A one-dimensional mixture of three Bose gases and one Fermi gas with contact repulsion

Spinless particles fill an infinite line, with ħ = 1, total density 1 and pair potentials λc δ(x − x′). We bound the ground-state energy per particle, E, at λ = 0.02, 0.1, 0.5 and 10.

Species | Density | Mass | c with A | c with B | c with C | c with D
A (boson) | 0.1 | 1 | 6 | 2 | 1 | 0
B (boson) | 0.3 | 1 | 2 | 2 | 2 | 2
C (boson) | 0.4 | 1 | 1 | 2 | 6 | 6
D (fermion) | 0.2 | 2 | 0 | 2 | 6 | –

Bounds on E and e(γ) are rounded outwards (lower ones down, upper ones up). Gaps come from the printed numbers.

A Lieb–Liniger gas of density n, inverse mass μ and coupling g has the energy density μn³e(γ)/2, with γ = g/(μn). Here e rises from γ at weak coupling to π²/3, and is enclosed from its integral equation, at the unrounded γ. The lowest state of any symmetry is bosonic, so this is a lower bound for any set of species that share μ and g. Split H into such pieces, where the μ's of those that hold a species add to at most its 1/mass, and the g's of those that hold a pair to at most its λc. The pieces' energies add to a lower bound. Like fermions never meet, so their coupling counts as ∞.

λ | Piece | n | μ | g | γ | e(γ) ≥ | Energy
0.02 | ABC | 0.8 | 0.71 | 0.02 | 0.0352 | 0.03248 | 0.00590
0.02 | BCD | 0.9 | 0.065 | 0.02 | 0.342 | 0.2645 | 0.00627
0.02 | CD | 0.6 | 0.16 | 0.08 | 0.833 | 0.5547 | 0.00959
0.02 | A | 0.1 | 0.29 | 0.1 | 3.45 | 1.463 | 0.00021
0.02 | D | 0.2 | 0.275 | ∞ | ∞ | 3.289 | 0.00362
So E ≥ 0.0255. Unused coupling: AB 0.02, BD 0.02, CD 0.02.
0.1 | ABC | 0.8 | 0.5 | 0.1 | 0.250 | 0.2009 | 0.0257
0.1 | BCD | 0.9 | 0.15 | 0.1 | 0.741 | 0.5051 | 0.0276
0.1 | CD | 0.6 | 0.35 | 0.4 | 1.90 | 1.016 | 0.0384
0.1 | A | 0.1 | 0.5 | 0.5 | 10.0 | 2.310 | 0.0006
So E ≥ 0.092. Unused coupling: AB 0.1, BD 0.1, CD 0.1.
0.5 | ABC | 0.8 | 0.5 | 0.5 | 1.25 | 0.7557 | 0.0967
0.5 | BCD | 0.9 | 0.2 | 0.5 | 2.78 | 1.292 | 0.0942
0.5 | CD | 0.6 | 0.296 | 2 | 11.3 | 2.392 | 0.0765
0.5 | A | 0.1 | 0.5 | 2.5 | 50.0 | 3.042 | 0.0008
0.5 | D | 0.2 | 0.004 | ∞ | ∞ | 3.289 | 0.0001
So E ≥ 0.268. Unused coupling: AB 0.5, BD 0.5, CD 0.5.
10 | ABC | 0.8 | 0.5 | 8.9 | 22.3 | 2.773 | 0.3549
10 | BCD | 0.9 | 0.5 | 11.1 | 24.7 | 2.817 | 0.5134
10 | A | 0.1 | 0.5 | 51.1 | 1020 | 3.277 | 0.0008
So E ≥ 0.869. Unused coupling: AB 11.1, AC 1.1, BD 8.9, CC 40, CD 48.9.

From above, a group of species shares one Lieb–Liniger wavefunction, with μ averaged over its particles and g over its pairs. Groups that overlap are independent, and add the mean field λc n n′ for each two of their species. Separate domains divide the line; n is then the density inside one, and its energy is weighted by its share.

λ | Group | Domain (share) | n | μ | g | γ | e(γ) ≤ | Energy
0.02 | A | 1 (1) | 0.1 | 1 | 0.12 | 1.20 | 0.7334 | 0.00037
0.02 | B | 1 (1) | 0.3 | 1 | 0.04 | 0.133 | 0.1139 | 0.00154
0.02 | C | 1 (1) | 0.4 | 1 | 0.12 | 0.300 | 0.2361 | 0.00756
0.02 | D | 1 (1) | 0.2 | 0.5 | ∞ | ∞ | 3.290 | 0.00658
Mean field adds 0.01880, so E ≤ 0.0349.
0.1 | AB | 1 (1) | 0.4 | 1 | 0.225 | 0.563 | 0.4038 | 0.0129
0.1 | C | 1 (1) | 0.4 | 1 | 0.6 | 1.50 | 0.8624 | 0.0276
0.1 | D | 1 (1) | 0.2 | 0.5 | ∞ | ∞ | 3.290 | 0.0066
Mean field adds 0.0880, so E ≤ 0.136.
0.5 | A | 1 (0.3) | 1/3 | 1 | 3 | 9.00 | 2.235 | 0.0124
0.5 | D | 1 (0.3) | 2/3 | 0.5 | ∞ | ∞ | 3.290 | 0.0731
0.5 | B | 2 (0.7) | 3/7 | 1 | 1 | 2.33 | 1.161 | 0.0320
0.5 | C | 2 (0.7) | 4/7 | 1 | 3 | 5.25 | 1.810 | 0.1182
Mean field adds 0.1714, so E ≤ 0.408.
10 | A | 1 (0.2) | 0.5 | 1 | 60 | 120 | 3.183 | 0.0398
10 | D | 1 (0.2) | 1 | 0.5 | ∞ | ∞ | 3.290 | 0.1645
10 | B | 2 (0.33) | 10/11 | 1 | 20 | 22.0 | 2.769 | 0.3433
10 | C | 3 (0.47) | 40/47 | 1 | 60 | 70.5 | 3.112 | 0.4508
So E ≤ 0.999.

Method | λ = 0.02 | λ = 0.1 | λ = 0.5 | λ = 10
E ≥, pieces of one species (0.03 s per λ) | 0.0160 | 0.041 | 0.094 | 0.152
E ≥, pieces of up to two species (0.08 s) | 0.0232 | 0.078 | 0.222 | 0.508
E ≥, pieces of up to three species (0.1 s) | 0.0255 | 0.092 | 0.268 | 0.869
E ≥, pieces of up to four species (0.1 s) | 0.0255 | 0.092 | 0.268 | 0.869
E ≤, all independent | 0.0349 | 0.136 | 0.565 | 9.553
E ≤, one group | 1.4805 | 1.481 | 1.481 | 1.481
E ≤, all apart | 0.0751 | 0.212 | 0.557 | 1.326
E ≤, best grouping | 0.0349 | 0.136 | 0.408 | 0.999
best gap/upper bound | 27% | 32% | 34% | 13%